CH₃ torsion in methylketene: the A–E splitting

The CH₃ group of methylketene (SMILES CC=C=O) turns about its C–C bond. In cm⁻¹, on 2π-periodic functions,

H = −6.38 d²/dφ² + V, V = 408(1 − cos 3φ)/2 − 3(1 − cos 6φ)/2.

V was fitted to MP2/def2-TZVPP energies along a relaxed scan, and F = 6.38 comes from the reduced moment of inertia; the rounded numbers define H.

H mixes the waves exp(imφ) only within a class of m modulo 3. Let E_A and E_E be the lowest levels for m ≡ 0 and m ≡ 1, and bound δ = E_E − E_A. All claims are about this model, not about experiment.

Bounds, including derived ones, are rounded outwards (lower ones down, upper ones up). Widths, ratios and the difference of two Ritz values come from the printed numbers.

With c = cos 3φ, V = 201 − 204c + 3c² ≥ 0. The positive function exp(bc) has local energy Hψ/ψ = V + 57.42(bc − b²(1 − c²)). At b = 1.2 that is 118.3152 − 135.096c + 85.6848c², least at c = 0.788, so by Barta's inequality both levels are at least 65.06.

In plane waves the diagonal is 6.38m² + 202.5, and m is coupled to m ± 3 by −102 and to m ± 6 by 0.75. For E_E keep the 3 waves m = −2, 1, 4, whose diagonal entries are 228.02, 208.88, 304.58. The lowest eigenvector of this block is about (0.548, 0.758, 0.354), and gives E_E ≤ 87.5.

Since V ≥ 0 and E_E ≤ 87.5, on the omitted waves H − E_E is at least the diagonal matrix 6.38m² − 87.5, which is 72 at m = −5, 225.12 at m = 7, 320.82 at m = −8 and 550.5 at m = 10, and larger beyond. Eliminating them (a Schur complement) therefore takes at most Σₘ H_am H_mb/(6.38m² − 87.5) from the block, as a matrix in a and b. The corners lose 102²/72 + 0.75²/320.82 = 144.50 at m = −2 and 102²/225.12 + 0.75²/550.5 = 46.216 at m = 4; the off-diagonal entries beside them lose −1.06 and −0.340, and the diagonal loses 0.0103 at m = 1. With 16.0 subtracted from its diagonal, the lowered block has the positive pivots 67.52, 41.97, 1.5. So E_E ≥ 16.0.

Keeping more waves of least |m| in each class gives:

waves | E_A | E_E | δ | width/final δ | time
1 | ≤ 202.5 | ≤ 208.9 | no bound | – | 1 ms
3 | [52.0, 84.5] | [16.0, 87.5] | [−69, 36] | 4000 | 9 ms
5 | [71.62, 72.44] | [71.3, 72.9] | [−1.2, 1.3] | 96 | 20 ms
7 | [71.8795, 71.8896] | [71.902, 71.927] | [0.012, 0.048] | 1.4 | 30 ms
9 | [71.881471, 71.881523] | [71.90762, 71.90780] | [0.02609, 0.02633] | 0.0092 | 60 ms
11 | [71.88147828, 71.88147840] | [71.90764871, 71.90764920] | [0.02617031, 0.02617092] | 2.3×10⁻⁵ | 80 ms

With 1 wave the omitted floor, 57.42 at |m| = 3, is not above the rounded upper bound 202.5, so E_A has no Schur bound. Barta's bound misses E_A by 6.8, or 260 times δ, and the Schur bound overtakes it with 5 waves. The two levels' brackets separate with 7 waves. The difference of two Ritz values is no bound: with 5 waves it is 0.46. For methylketene the splitting is 784.56 to 784.59 MHz, 0.00410 of the free rotor's value 6.38 cm⁻¹.

Changing one thing at a time:

change | waves | E_A | δ | lower end/0.02617031
CD₃ (F = 3.66) | 15 | [55.135, 55.136] | [0.0007786, 0.0007787] | 0.0298
CT₃ (F = 2.73) | 15 | [47.861, 47.862] | [7.997×10⁻⁵, 7.999×10⁻⁵] | 0.00306
cos 6φ term dropped | 11 | [72.725, 72.726] | [0.0255566, 0.0255577] | 0.977
coefficient 408 lowered to 350 | 11 | [66.151, 66.152] | [0.05081, 0.05082] | 1.94
coefficient 408 raised to 470 | 13 | [77.556, 77.557] | [0.01341, 0.01342] | 0.512

Without the term in cos 6φ H is Mathieu's operator with q = 408/57.42 ≈ 7.10554. The deep-well formula 344.52·√(2/π)·q^(3/4)·exp(−4√q) gives 0.02800, which is 1.10 times the certified 0.0255566.

Gaps and ratios use the printed bounds unless stated. Intermediate decimals and uncertified values are each rounded from full precision. The final splitting is the row with 11 waves.